Relaxation rate of a facilitated spin chain with additive rates

In equilibrium the sites of an infinite chain independently hold 0 or 1, with probabilities 1/5 and 4/5. Site i is redrawn at a rate equal to the number of the sets {i − 1, i + 2}, {i − 1, i + 3} and {i + 1, i + 2} that hold only 1's. Bound the generator's gap Δ.

All bounds are rounded outwards (lower ones down, upper ones up). The percentage width comes from the printed bounds, as does the percentage after “at least”, which is rounded down.

Minus the generator is H = Σhᵢ, where hᵢ = g(1 − average over site i), and the rate g depends on the context, which is written with a dot for that site. A site with 111 on its right is always mobile, so that string can spread to free any site, and only constants are invariant.

On 2 free sites (in parentheses) between fixed ones, the slowest blocks of H are
0(00,01,10,11)110 (and 1 more with this spectrum): [[4,−4,0,0], [−1,5,0,−4], [0,0,8,−8], [0,−1,−2,3]]/5, characteristic polynomial x(25x³ − 100x² + 119x − 40), eigenvalues 0, 0.571, 1.34, 2.09
0(00,01,10,11)111: [[4,−4,0,0], [−1,5,0,−4], [0,0,12,−12], [0,−1,−3,4]]/5, characteristic polynomial x(25x³ − 125x² + 168x − 60), eigenvalues 0, 0.574, 1.36, 3.06
0(01,11)100 (and 4 more with this spectrum): [[4,−4], [−1,1]]/5, eigenvalues 0, 1
0(01,10,11)101: [[4,0,−4], [0,4,−4], [−1,−1,2]]/5, eigenvalues 0, 4/5, 6/5
1(00,01,10,11)010: [[4,0,−4,0], [0,4,0,−4], [−1,0,5,−4], [0,−1,−1,2]]/5, characteristic polynomial x(x − 1)(5x² − 10x + 4), eigenvalues 0, (5 − √5)/5, 1, (5 + √5)/5
1(00,01,10,11)011: [[4,0,−4,0], [0,4,0,−4], [−1,0,9,−8], [0,−1,−2,3]]/5, characteristic polynomial x(x − 1)(5x² − 15x + 8), eigenvalues 0, (15 − √65)/10, 1, (15 + √65)/10

On 3 free sites, the slowest blocks of H are
0(000,001,010,011,100,101,110,111)110: [[4,−4,0,0,0,0,0,0], [−1,5,0,−4,0,0,0,0], [0,0,8,−8,0,0,0,0], [0,−1,−2,7,0,0,0,−4], [0,0,0,0,12,−4,−8,0], [0,0,0,0,−1,13,0,−12], [0,0,0,0,−2,0,10,−8], [0,0,0,−1,0,−3,−2,6]]/5, eigenvalues 0, 0.398, 0.770, 1.35, 1.72, …
0(000,001,010,011,100,101,110,111)111: [[4,−4,0,0,0,0,0,0], [−1,5,0,−4,0,0,0,0], [0,0,12,−12,0,0,0,0], [0,−1,−3,8,0,0,0,−4], [0,0,0,0,12,−4,−8,0], [0,0,0,0,−1,13,0,−12], [0,0,0,0,−2,0,14,−12], [0,0,0,−1,0,−3,−3,7]]/5, eigenvalues 0, 0.401, 0.805, 1.40, 2.12, …
1(000,001,010,011,100,101,110,111)101: [[4,0,0,0,−4,0,0,0], [0,12,0,−4,0,−8,0,0], [0,0,8,−4,0,0,−4,0], [0,−1,−1,14,0,0,0,−12], [−1,0,0,0,5,0,−4,0], [0,−2,0,0,0,10,0,−8], [0,0,−1,0,−1,0,6,−4], [0,0,0,−3,0,−2,−1,6]]/5, eigenvalues 0, 0.424, 0.950, 1.39, 1.77, …

A short certificate, checked exactly, is M = 0.13{h₁,h₂} + 0.32{h₂,h₃} + 0.55{h₃,h₄} + 0.64{h₁,h₃} + 0.36{h₂,h₄} + {h₁,h₄} + ΣᵢΣ_P aᵢ(P) g(P) Pᵢ ≥ 0, where h = Σg(P) P, with one projector P for each context:
context | g | a₁, a₂, a₃, a₄ | g − Σa
0·110 | 1 | 0.35, 0.13, 0.15, 0.29 | 0.08
0·111 | 1 | 0.17, 0.2, 0.27, 0.28 | 0.08
1·001 | 1 | 0.39, 0.08, 0.25, 0.2 | 0.08
1·010 | 1 | 0.03, 0.06, 0.54, 0.29 | 0.08
1·011 | 2 | 0.95, 0.08, 0.3, 0.59 | 0.08
1·101 | 1 | 0.02, 0.13, 0.6, 0.17 | 0.08
1·110 | 2 | 0.35, 0.27, 1.05, 0.25 | 0.08
1·111 | 3 | 0.3, 0.4, 1.8, 0.42 | 0.08
The anticommutators have total weight 1 at each distance up to 3, as in H², and farther terms commute and have products ≥ 0. So the translates of M add up to at most H² − 0.08H, and Δ ≥ 0.08.

Upper bounds. A test function Σₓe^(ikx)uₓ gives Δ ≤ f/S, its Dirichlet form over its variance, per site. Below, [w] is 1 where the string w occurs and 0 elsewhere. For u = [000000] at k = 0, f sums probability × rate × |change|² over one direction of each move that contributes: 00000(1→0)11 64/390625 × 1/5 × 1. S is the Fourier sum of the covariances at all distances, and both come from unrounded values. The best few distinct bounds from each length of string, with k the best multiple of π/2 or π/3 for each u:
u | mean | covariance at distance 0, 1, … | k | S | f | Δ ≤
[0] | 1/5 | 4/25 | 0 | 4/25 | 192/625 | 48/25
[00] | 1/25 | 24/625, 4/625 | 0 | 32/625 | 192/3125 | 6/5
[01] | 4/25 | 84/625, −16/625 | π | 116/625 | 1024/3125 | 256/145
[000] | 1/125 | 124/15625, 24/15625, 4/15625 | 0 | 36/3125 | 128/15625 | 32/45
[001] | 4/125 | 484/15625, −16/15625, −16/15625 | π/3 | 484/15625 | 896/15625 | 224/121
[0000] | 1/625 | 0.00160, 0.000317, 24/390625, 4/390625 | 0 | 928/390625 | 64/78125 | 10/29
[00000] | 1/3125 | 0.000320, 0.0000639, 0.0000127, 2.46×10⁻⁶, … | 0 | 0.000479 | 64/390625 | 0.343
[000000] | 1/15625 | 0.0000640, 0.0000128, 2.56×10⁻⁶, 5.08×10⁻⁷, … | 0 | 23424/244140625 | 64/1953125 | 125/366
Optimizing u on 2, 3, 7, 9 sites (2, 4, 64, 256 parameters, 0.3 s) gives Δ ≤ 1.18, 0.665, 0.233, 0.216 at k = 0.

Lower bounds. Let εₘ be the least nonzero level of m consecutive terms with the worst fixed boundary. Terms more than 3 apart commute, so their products are ≥ 0, and ‖h‖ ≤ 3. Squaring the block and adding its translates, as Knabe did, then gives Δ ≥ (mεₘ − 3² × 3)/(m − 3), which no length below makes positive. More flexibly, a semidefinite program makes Σᵢⱼhᵢhⱼ/(m − |i − j|) − γΣhᵢ/m + Y⊗1 − 1⊗Y ≥ 0 on the block, where Y acts on the excited states of m − 1 terms, within each class of strings that they connect. Over all translates Y cancels and only distant products are missing, so H² ≥ γH and Δ ≥ γ.
m | largest matrix | εₘ ≥ | that boundary | unknowns in Y | γ | seconds
4 | 16 | 0.3158 | 0…110 | 268 | 0.172 | 0.2
5 | 32 | 0.2738 | 0…110 | 1205 | 0.180 | 0.7
6 | 64 | 0.2496 | 0…110 | 5060 | 0.184 | 24
7 | 128 | 0.2344 | 0…110 | – | not run | 0.1
8 | 256 | 0.2240 | 0…110 | – | not run | 0.5

What mattered at m = 5. Each version of that inequality is limited by a worst block state (uncertified), whose products at distance 0, 1, … add up to about the best γ, in units of its energy. With Y = 0 it has 19, 36, 31, 9, 5% of its energy on successive terms, whereas Y forces equal shares.
version | % of its energy in the leading contexts | products by distance | γ
Y = 0 | 0·111: 82, 0·110: 9, 1·111: 7, 1·011: 1, the rest: 1 | 1.158, −0.569, −0.648, 0.018, 0.001 | none
no products beyond distance 3 | 0·111: 80, 0·110: 14, 1·111: 2, 1·001: 1, the rest: 3 | 1.061, −0.596, −0.280, −0.007 | 0.177
full | 0·111: 81, 0·110: 14, 1·111: 2, 1·001: 1, the rest: 2 | 1.055, −0.605, −0.268, −0.003, 0.002 | 0.180

So 0.184 ≤ Δ ≤ 0.216, a width of 15% of the upper bound. The level ε₈ exceeds Δ by at least 3.7%.